Relaxation rate of a birth–death process with pairwise autocatalysis

A count n = 0, 1, 2, … rises by one at rate b(n) = 16 + 0.2n(n − 1) (inflow + pairwise autocatalysis) and falls by one at rate d(n) = n(n + 3) + 2 min(n, 3) (recombination with an excess partner + service). Bound the generator's gap Δ, with no cut-off on n.

Bounds are rounded outwards (lower ones down, upper ones up), and the constant B in Hardy's inequality is rounded up. Percentages come from the printed bounds.

For any observable f, the differences f(n+1) − f(n) decay under a tridiagonal matrix whose row n is −d(n), a(n) = b(n) + d(n+1), −b(n+1). Constants drop out, so its lowest level is Δ. A positive trial vector with successive ratios v(n) gives Chen's Barta-type bound Δ ≥ inf κ(n), κ = a(n) − d(n)/v(n−1) − b(n+1)v(n).
With v = 1, κ = 1.6n + 4 for n ≥ 3, and runs 6, 7.6, 9.2, 8.8, 10.4, 12, …. Its least value is at n = 0, so Δ ≥ 6.

From π(n+1)/π(n) = b(n)/d(n+1), the equilibrium π runs 0.096, 0.255, 0.291, 0.199, 0.101, 0.040, 0.013, 0.0039, …, with median 2. Hardy's inequality gives Δ ≥ 1/(4B), where B is the largest product of a tail's probability and the resistance Σ1/(πb) between it and the median. From the unrounded π, the largest on each side are 0.3503 × 0.2453 for n ≤ 1 and 0.1595 × 0.5016 for n ≥ 4. So Δ ≥ 1/(4 × 0.086) ≥ 2.90.

To force κ ≥ x, take p(n) = b(n+1)v(n) from the pivots p(n) = a(n) − x − b(n)d(n)/p(n−1):
n | b | d | a | p at x = 8.5, rounded down | at 8.6, up
0 | 16 | 0 | 22 | 13.5 | 13.4
1 | 16 | 6 | 30 | 14.38 | 14.24
2 | 16.4 | 14 | 40.4 | 15.93 | 15.68
3 | 17.2 | 24 | 51.2 | 16.78 | 16.28
4 | 18.4 | 34 | 64.4 | 18.61 | 17.38
5 | 20 | 46 | 80 | 22.06 | 18.47
6 | 22 | 60 | 98 | – | 17.94
7 | 24.4 | 76 | 118.4 | – | 6.434
8 | 27.2 | 94 | 141.2 | – | −264.7
As p(5) ≥ b(6), continue with v = 1. Then κ(6 + j) − 8.5 ≥ 1.6j + 5.1 ≥ 0, so Δ ≥ 8.5. The pivot −264.7 shows that a finite block has a level at or below 8.6, so Δ ≤ 8.6.

The same two tests, with x optimized:
pivots kept | tail v | Δ ≥ | Δ ≤ | width over the best upper bound | seconds
2 | 1 | 7.13 | 15.5 | 98% | 0.02
4 | 1 | 8.18 | 10.4 | 26% | 0.02
6 | 1 | 8.507 | 8.87 | 4.2% | 0.03
7 | 1 | 8.552 | 8.672 | 1.4% | 0.03
9 | 1 | 8.5711 | 8.5805 | 0.11% | 0.03
11 | 1 | 8.57241 | 8.57295 | 0.0063% | 0.03
13 | 1 | 8.57248 | 8.57251 | <0.001% | 0.04

So 8.57248 ≤ Δ ≤ 8.57251, a width of under 0.001% of the upper bound. Hardy reaches 34% of that bound, and v = 1 reaches 70%. The test function n has ⟨b⟩/Var n ≈ 16.887/1.9410, about 1.01 times that bound (uncertified).